Ground-state bootstrap of two coupled Kerr oscillators with one-photon driving

Bosonic modes a and b have, with no cut-off on the number of quanta,
  H = a†²a² − a†a − 0.25(a† + a) + b†²b² − b†b − 0.25(b† + b) + 2(a†b + b†a).
Bound its lowest eigenvalue E₀ on both sides.

Bounds, including derived ones, are rounded outwards (lower ones down, upper ones up). Widths, growth factors and percentages come from the printed numbers, and keep two significant digits.

Means are taken in a ground state, averaged over (a, b) → (b, a) and complex conjugation, so they are real. The equations of motion are
  [a, H] = 2a†a² − a + 2b − 0.25
  [b, H] = 2b†b² + 2a − b − 0.25
Stationarity, ⟨[O, H]⟩ = 0, gives
  O = a: 2⟨a†a²⟩ − ⟨a⟩ + 2⟨b⟩ − 0.25 = 0
  O = a²: 4⟨a†a³⟩ + 4⟨ab⟩ − 0.5⟨a⟩ = 0
  O = ab: 2⟨a†a²b⟩ + 2⟨b†ab²⟩ + 2⟨a²⟩ − 2⟨ab⟩ + 2⟨b²⟩ − 0.25⟨a⟩ − 0.25⟨b⟩ = 0
  O = b: 2⟨b†b²⟩ + 2⟨a⟩ − ⟨b⟩ − 0.25 = 0
No operator lowers the ground energy, so ⟨O†[H, O]⟩ ≥ 0:
  O = a: −2⟨a†²a²⟩ + ⟨a†a⟩ − 2⟨b†a⟩ + 0.25⟨a⟩ ≥ 0
  O = a†: 2⟨a†²a²⟩ + 3⟨a†a⟩ + 2⟨b†a⟩ − 0.25⟨a⟩ − 1 ≥ 0
  O = a†a: −2⟨b†a⟩ + 0.25⟨a⟩ ≥ 0
  O = a†b: 2⟨a†²b†a²b⟩ − 2⟨a†b†²ab²⟩ − 2⟨a†b†a²⟩ + 4⟨a†b†ab⟩ + 2⟨b†²ab⟩ − 2⟨b†²b²⟩ + 0.25⟨a†ab⟩ − 0.25⟨b†ab⟩ − 2⟨b†a⟩ + 0.25⟨b⟩ ≥ 0

With squares only, the optimum has ⟨(a†a + b†b − 3)(a†a + b†b − 4)⟩ = −0.094, which no whole number of quanta allows. Imposing the sign of such products, near the mean numbers that diagonalization gives for the Kerr modes and their total, closes 5.2% of its distance from the best upper bound found below.

By themselves, squares O†O with O above degree 2 add nothing, since their leading terms can't cancel. They count in the rows that impose both ⟨O†O⟩ ≥ 0 and ⟨O†[H, O]⟩ ≥ 0, which do not use the products. The table has the least and greatest ⟨H⟩ that the constraints allow, for all O up to a degree, from exactly checked semidefinite duals. The width between them is relative to 1.98, the best upper bound's gain over the best coherent state, whose energy is about −4.531.

constraints | free moments | lower | upper | width | seconds
squares only | 21 | −6.6222 | none | — | 0.02
squares and such products | 21 | −6.6165 | none | — | 0.06
both, degree 2 | 29 | −6.611 | −1.95 | 2.4 | 0.06
both, degree 3 | 66 | −6.560 | −6.14 | 0.21 | 0.4
both, degree 4 | 123 | −6.51356637 | −6.423 | 0.046 | 4

A trial state with 30 oscillator states a mode gives E₀ ≤ −6.51356636. With constraints left out at degree 4, each bound's distance from the opposite end of the best interval, [−6.51356637, −6.51356636], grows by the factor in brackets:

restriction | lower | upper
O above degree 2 only annihilates | −6.611 (×9.7×10⁶) | −2.45 (×45)
O above degree 2 has at most one creation operator | −6.555 (×4.1×10⁶) | −4.01 (×28)
no O above degree 2 mixes modes | −6.570 (×5.6×10⁶) | −3.79 (×30)
⟨O†[H, O]⟩ ≥ 0 only to degree 3, stationarity kept | −6.5135709 (×450) | −6.421 (×1.0)
⟨O†O⟩ only to degree 3 | −6.539 (×2.5×10⁶) | −6.40 (×1.3)

With ⟨H⟩ at most the trial state's energy, the constraints bound other means, beside uncertified values.

mean of | certified at degree 4 | an optimum with squares only
a†a | [2.00093, 2.00094] | 1.85
a†²a² | [2.59362, 2.59363] | 2.13
a† + a | [0.07603, 0.07604] | 0.080
a†² + a² | [−0.02419, −0.02418] | −0.079
a†b + b†a | [−3.83046, −3.83045] | −3.57
a†b† + ab | [0.03437, 0.03438] | 0.087
a†b†ab | [3.41425, 3.41426] | 2.94

The best coherent state, rounded to a = 0.1 − 1.2i and b = 0.1 + 1.2i, gives E₀ ≤ −4.515. On the Fock states |0, 4⟩, |1, 3⟩, |2, 2⟩, |3, 1⟩, |4, 0⟩,
  H = [8, 4, 0, 0, 0; 4, 2, 2√6, 0, 0; 0, 2√6, 0, 2√6, 0; 0, 0, 2√6, 2, 4; 0, 0, 0, 4, 8],
and the vector (0.18, −0.66, 1, −0.66, 0.18) gives E₀ ≤ −6.494. The ratio ⟨a†²a²⟩/⟨a†a⟩² is in [0.6477, 0.6479], so the number distribution is narrower than Poisson's. The covariance of a†a and b†b is negative, in [−0.58952, −0.58946].